Temple's bound for an excited level of He₄H₃¹⁰⁺ as a piece of the body-centred cubic lattice

Nuclei 1–7, of charges 1, 2, 2, 1, 1, 2, 2, are fixed at (0,1,1), (1,0,0), (1,0,2), (2,1,1), (2,3,1), (3,2,0) and (3,2,2), in units of 1.2/√3. An electron in ℝ³, at distances r₁, …, r₇ from them, has H = −½Δ − 1/r₁ − 2/r₂ − 2/r₃ − 1/r₄ − 1/r₅ − 2/r₆ − 2/r₇ in atomic units. We enclose the lowest level E that transforms like x+y under C₂v, about the centroid, from a trial function's mean ⟨H⟩ and variance σ².

Bounds are rounded outwards (lower ones down, upper ones up), and gaps come from the printed numbers. Each basis's ⟨H⟩ and Eckart's numerator are rounded up, and ρ and Eckart's denominator down.

The point group C₂v makes the sites within {1,5} and {2,3,6,7} equivalent. The distances, which the sums use unrounded, are
site | to 1 | to 2 | to 3 | to 4 | to 5 | to 6 | to 7 | others' charge/distance, summed
1 | 0 | 1.2 | 1.2 | 1.39 | 1.96 | 2.30 | 2.30 | 6.31
2 | 1.2 | 0 | 1.39 | 1.2 | 2.30 | 1.96 | 2.4 | 5.40
4 | 1.39 | 1.2 | 1.2 | 0 | 1.39 | 1.2 | 1.2 | 8.11

All trial functions below have E's symmetry. If ρ is at most the next level of that symmetry, then ⟨(H−E)(H−ρ)⟩ ≥ 0, so E ≥ ⟨H⟩ − σ²/(ρ − ⟨H⟩) once ⟨H⟩ < ρ. Birman–Schwinger with N Sturmian shells on each of the 7 sites and a bounded tail certifies these floors under the first three such levels:
N | lowest | second | third | time
2 | −12.6 | −9.53 | −8.52 | 20 ms
4 | −8.40 | −5.86 | −4.90 | 20 ms
6 | −7.90 | −5.32 | −4.27 | 50 ms
8 | −7.82 | −5.25 | −4.23 | 0.1 s
12 | −7.78 | −5.23 | −4.22 | 2.0 s
13 | −7.774 | −5.219 | −4.219 | 3.0 s
So take ρ = −5.22.

As a first trial function u, add up
4e^(−2.5rᵢ²) for i = 1, and its negative for i = 5;
e^(−0.5rᵢ²) + 10e^(−2.5rᵢ²) + 5e^(−15rᵢ²) for i = 2,3, and its negative for i = 6,7.
With T = −½Δ and V = T − H, normalized u has ⟨T⟩ = 2.79, ⟨V⟩ = 10.26, ‖Tu‖² = 22.22, 2⟨Tu,Vu⟩ = 83.66 and ⟨V²⟩ = 123.60. So ⟨H⟩ is in [−7.48, −7.47] and σ² = ‖Hu‖² − ⟨H⟩² ≈ 22.22 − 83.66 + 123.60 − 55.81, from unrounded integrals, is at most 6.35, which gives E ≥ −7.48 − 6.35/2.25 ≥ −10.4.

Now give each site Gaussians with exponents 0.05×2.5ʲ, j = 0–32 for s, 0–16 for p, 0–7 for d and 2–5 for f, and keep their combinations of that symmetry; the interval integrals take 19 s. Temple uses the Ritz vector, and Lehmann's bound is Temple's maximized over the basis, which grows in j or in angular momentum, whichever gives the smaller σ². The split is the percentage of σ² within 0.05 of a site, from 0.05 to 0.5, and beyond 0.5 (uncertified).
basis | size | ⟨H⟩ | σ² ≤ | split | Temple | Lehmann | its gap/(−E)
s, j≤4 | 10 | −7.435 | 6.31 | 33/50/17 | −10.29 | −9.49 | 26%
s, j≤7 | 16 | −7.573 | 4.10 | 67/18/15 | −9.32 | −8.81 | 16%
s, j≤11 | 24 | −7.579 | 1.64 | 39/22/39 | −8.28 | −8.14 | 7.2%
sp, j≤11 | 96 | −7.757 | 0.608 | 91/3/6 | −8.00 | −7.94 | 2.4%
sp, j≤16 | 136 | −7.7574 | 0.109 | 53/13/34 | −7.801 | −7.797 | 0.51%
sp, j≤21 | 146 | −7.7574 | 0.0597 | 15/24/61 | −7.781 | −7.777 | 0.25%
spd, j≤21 | 218 | −7.76082 | 0.00920 | 65/8/27 | −7.7645 | −7.7641 | 0.042%
spd, j≤26 | 228 | −7.76082 | 0.00394 | 16/20/64 | −7.7624 | −7.7622 | 0.018%
spdf, j≤26 | 280 | −7.760964 | 0.000775 | 77/7/16 | −7.76127 | −7.76125 | 0.0037%
spdf, j≤32 | 292 | −7.7609641 | 0.000227 | 19/24/57 | −7.761054 | −7.761035 | 0.00091%
In the last row Temple's bound is 0.000227/2.54 ≈ 8.9×10⁻⁵ under ⟨H⟩, and beats the Sturmian floor −7.774.

Raising the top exponent from 1192 to 116415 divides σ² by 5.6 and lifts Temple's bound by 0.20, while the unrounded ⟨H⟩ moves by 2×10⁻⁵. A missing cusp costs variance in proportion to (charge × ψ)² at the site. The best ψ has |ψ| = 0.29 at {1,5}, |ψ| = 0.82 at {2,3,6,7} and |ψ| < 0.0001 at {4}, which, counting every site, predicts shares of 2%, 98% and <1%; within 0.05 of the sites, the row sp, j≤11 has 2%, 98% and <1%.

Leaving out some of the 292 functions moves the two unrounded bounds as follows:
left out | ⟨H⟩ rises by | Lehmann falls by
j>11 | 1.7×10⁻⁵ | 0.12
exponents up to 0.125 | 1.3×10⁻⁷ | 1.0×10⁻⁶
p | 0.0029 | 0.025
d | 0.00086 | 0.0028
f | 0.00013 | 0.00087
those on {1,5} | 0.0041 | 0.0030
those on {2,3,6,7} | 0.23 | 0.34
those on {4} | 0.00028 | 0.0033

The second level's floor from N = 2, −9.53, is under E itself and can't serve as ρ. With ρ = −5.86 from N = 4, Temple's last gap would be 0.00012 in place of 8.9×10⁻⁵. Lehmann's method with two levels under ρ = −4.22 gives E ≥ −7.761015. Its floor for the second level of this symmetry, with the second Ritz value, puts that level in [−5.21246, −5.21227], which is [2.54850, 2.54875] above E. By Eckart's inequality, at most (⟨H⟩ − E)/(ρ − E) ≤ 5.1×10⁻⁵/2.54 ≤ 2.1×10⁻⁵ of the last Ritz vector's squared norm lies outside the true state. Altogether −7.761015 ≤ E ≤ −7.7609641.